A Schur complement for the Bose–Hubbard model on an open chain of three sites

The bonds ⟨ij⟩ are 1–2, 2–3. N bosons have H = −Σ t(bᵢ†bⱼ + bⱼ†bᵢ) + Σ U nᵢ(nᵢ − 1)/2. Enclose the lowest eigenvalue E₀ for
  (a) N = 3; t = 1; U = 3
  (b) N = 3; t = 3; U = 6 on site 2 and 20 elsewhere

Bounds, including intermediate ones, are rounded outwards (lower ones down, upper ones up). Percentages come from the rounded numbers as printed.

(a) Use the symmetric wavefunction ψ of the N positions, labelled by the sites' occupations. A hop from a site with n bosons then carries a factor n. No off-diagonal element is positive, so by Perron–Frobenius some ground state is nonnegative and has every symmetry. Up to the site permutation (1 3), the amplitudes (with their weights) are ψ₁ on 300 (2), ψ₂ on 210 (6), ψ₃ on 201 (6), ψ₄ on 120 (6), ψ₅ on 111 (6), ψ₆ on 030 (1). The weight w counts the configurations that share an amplitude, times N!/Π nᵢ!. H is symmetric for the squared norm Σ wψ², and ⟨H⟩ = Σ wψ(Hψ)/Σ wψ². On the amplitudes, H acts as
  (Hψ)₁ = 9ψ₁ − 3ψ₂
  (Hψ)₂ = −ψ₁ + 3ψ₂ − ψ₃ − 2ψ₄
  (Hψ)₃ = −ψ₂ + 3ψ₃ − 2ψ₅
  (Hψ)₄ = −2ψ₂ + 3ψ₄ − 2ψ₅ − ψ₆
  (Hψ)₅ = −2ψ₃ − 2ψ₄
  (Hψ)₆ = −6ψ₄ + 9ψ₆

Single out ψ₅, which has the lowest diagonal entry. Call its index a, and write Hₐₖ for the coefficient of ψₖ in (Hψ)ₐ. The block Q of the other amplitudes has no positive off-diagonal element. So for any positive vector u, it exceeds the diagonal matrix of the ratios dₖ = (Qu)ₖ/uₖ by a sum of squares. Eliminating those amplitudes then proves H ≥ E, if E is below every dₖ and Σₖ HₐₖHₖₐ/(dₖ − E) ≤ Hₐₐ − E. With u = (1, …, 1) the ratios are 6, −1, 2, 0, 3, and E = −2.5 passes:
  4/(2 + 2.5) + 4/(0 + 2.5) ≤ 2.4889 ≤ 2.5.

With u = (1, 3, 4, 5, 3) the ratios are 0, −2, 9/4, 6/5, −1, and E = −2.13 passes:
  4/(9/4 + 2.13) + 4/(6/5 + 2.13) ≤ 2.1145 ≤ 2.13.

For an upper bound, ψ = (1, 5, 7, 9, 15, 5) has Hψ = (−6, −11, −14, −18, −32, −9) and ⟨H⟩ = (−12 − 330 − 588 − 972 − 2880 − 45)/(2 + 150 + 294 + 486 + 1350 + 25) = −1609/769 ≤ −2.0923. Second-order perturbation theory, Hₐₐ − Σₖ HₐₖHₖₐ/(Hₖₖ − Hₐₐ), gives −4/3 − 4/3 ≈ −2.667, provably too low.

Hence −2.13 ≤ E₀ ≤ −2.0923, a gap of 1.8% of the trial energy's depth below the best unsymmetrized configuration (at 0). Numerically (uncertified) E₀ ≈ −2.0944, so the lower bound has 94% of the slack.

(b) Now
  (Hψ)₁ = 60ψ₁ − 9ψ₂
  (Hψ)₂ = −3ψ₁ + 20ψ₂ − 3ψ₃ − 6ψ₄
  (Hψ)₃ = −3ψ₂ + 20ψ₃ − 6ψ₅
  (Hψ)₄ = −6ψ₂ + 6ψ₄ − 6ψ₅ − 3ψ₆
  (Hψ)₅ = −6ψ₃ − 6ψ₄
  (Hψ)₆ = −18ψ₄ + 18ψ₆

Single out ψ₅. With u = (1, …, 1) the ratios are 51, 8, 17, −3, 0, and E = −8.29 passes:
  36/(17 + 8.29) + 36/(−3 + 8.29) ≤ 8.2288 ≤ 8.29.

With u = (1, 3, 4, 9, 7) the ratios are 33, −3, 71/4, 5/3, −36/7, and E = −6.13 passes:
  36/(71/4 + 6.13) + 36/(5/3 + 6.13) ≤ 6.1249 ≤ 6.13.

For an upper bound, ψ = (1, 4, 5, 15, 20, 11) has Hψ = (24, −28, −32, −87, −120, −72) and ⟨H⟩ = (48 − 672 − 960 − 7830 − 14400 − 792)/(2 + 96 + 150 + 1350 + 2400 + 121) = −8202/1373 ≤ −5.9737. Second-order perturbation theory gives −9/5 − 6 = −7.8, provably too low.

Hence −6.13 ≤ E₀ ≤ −5.9737, a gap of 2.6% of the trial energy's depth below the best unsymmetrized configuration (at 0). Numerically E₀ ≈ −5.9818, so the lower bound has 95% of the slack.